O(6) quantum rotors on the stacked honeycomb lattice

Each site of the infinite stacked honeycomb lattice (honeycomb layers directly above one another) has a unit vector n with 6 components, whose squared angular momentum L² has levels l(l + 4). A site has 3 in-plane bonds and 2 interlayer bonds.
H = ½ Σ L_i² − 20 Σ_in-plane n_i·n_j − 10 Σ_interlayer n_i·n_j.
Bound the ground-state energy per site, e.

Bounds are rounded outwards (lower ones down, upper ones up). Gaps come from the printed bounds.

Write the coupling as −40n·γn, where the matrix γ has 1/4 on in-plane bonds and 1/8 on interlayer bonds. Then −1 ≤ γ ≤ 1, and dropping L² gives e ≥ −40. Next give each bond the share |γ_ij| of its ends' kinetic energy. Its ground state is rotation invariant, and there it is |γ_ij| times the pendulum L² − 80 cos θ, with cos θ = n_i·n_j, which is tridiagonal on the zonal harmonics C_l, since cos θ C_l = ((l + 4)C_(l+1) + l C_(l−1))/(2l + 4). Its off-diagonal entries are negative, so putting any positive numbers in place of the C_l bounds it by the least ratio of a row's value to its C_l. Successive ratios C_l/C_(l−1) = 0.655, 0.556, 0.474, 0.407, 0.354, 0.323, 0.387, 1, 1, … give at least −52.44. The shares add up to ½ per site, so e ≥ −26.220.

Completing a square gives L_i² ≥ div F_i − F_i² for any tangent field F_i. For a matrix B = b(γ), let F_i be the part of (Bn)_i tangent to the sphere, and s = n_i·(Bn)_i. Then L_i² ≥ 5(B_ii − s) + s² − (Bn)_i², and s² − 5s ≥ −25/4. What is left of H is a quadratic form in unit vectors, which its extreme eigenvalue bounds, so
e ≥ (5/2) tr b − 25/8 − ½ max(b² + 80γ),
with the trace taken per site and the maximum over −1 ≤ γ ≤ 1. Closed walks, with steps u = 1/4 and v = 1/8, give tr γ² = 3u² + 2v² = 7/32, tr γ⁴ = 15u⁴ + 36u²v² + 6v⁴ = 195/2048 and tr γ⁶ = 93u⁶ + 450u⁴v² + 270u²v⁴ + 20v⁶ ≈ 0.0544, while tr γ = tr γ³ = tr γ⁵ = 0.
b = 7.05 − 5.67γ has tr b = 7.05 and b² + 80γ = 49.7025 + 0.053γ + 32.1489γ² ≤ 81.905, so e ≥ −26.453.
b = 8.86 − 5.35γ − 2.96γ² has tr b = 8.2125 and b² + 80γ = 78.4996 − 14.802γ − 23.8287γ² + 31.672γ³ + 8.7616γ⁴ ≤ 80.303, so e ≥ −22.746.
b = 8.95 − 4.47γ − 2.45γ² − 1.68γ³ has tr b ≈ 8.41406 and b² + 80γ = 80.1025 − 0.013γ − 23.8741γ² − 8.169γ³ + 21.0217γ⁴ + 8.232γ⁵ + 2.8224γ⁶ ≤ 80.123, so e ≥ −22.152.
The spherical model's b = √(80 − 80γ) has tr b ≥ 8.6452 by Gauss quadrature, so e ≥ −21.512, which is the spin-wave energy less 25/8, but for rounding and the error of that quadrature.

From above, independent rotors with |ψ|² = exp(κ cos θ) have ⟨cos θ⟩ = m(κ) = I₃(κ)/I₂(κ) and energy (5/8)κm − 40m². At κ = 16, m = 0.85155 and e ≤ −20.489. If |ψ|² is the distribution of the directions of correlated Gaussian vectors, the bound is only −18.742.

The table collects the lower bounds, by the degree of b. Gaps to −20.489 are relative to the best trial state's zero-point energy, −20.489 + 40 = 19.511.
method | e ≥ | gap | seconds
single bonds | −26.220 | 29% | –
degree 1 | −26.453 | 31% | 0.006
degree 2 | −22.746 | 12% | 0.005
degree 3 | −22.152 | 8.5% | 0.005
degree 5 | −21.663 | 6.0% | 0.01
degree 8 | −21.548 | 5.4% | 0.05
square root | −21.512 | 5.2% | 0.07
So −21.512 ≤ e ≤ −20.489. Second-order perturbation theory gives −(3/2 × 400 + 100)/30 ≈ −23.333, below the proved floor. Spin waves give −40 + 5/2 × 8.646 ≈ −18.39, above a trial state.

With the coupling scaled, and the better lower bound's gap relative to the size of the upper bound:
factor | e ≥ (bonds) | e ≥ (square root) | e ≤ | state | gap
1/8 | −1.351 | −0.484 | −0.318 | Gaussian | 52%
1/4 | −4.08 | −2.32 | −1.74 | product | 33%
1/2 | −10.84 | −7.85 | −7.06 | product | 11%
2 | −59.71 | −52.56 | −51.21 | product | 2.6%
4 | −130.47 | −119.90 | −118.10 | product | 1.5%
16 | −579.05 | −556.68 | −553.37 | product | 0.60%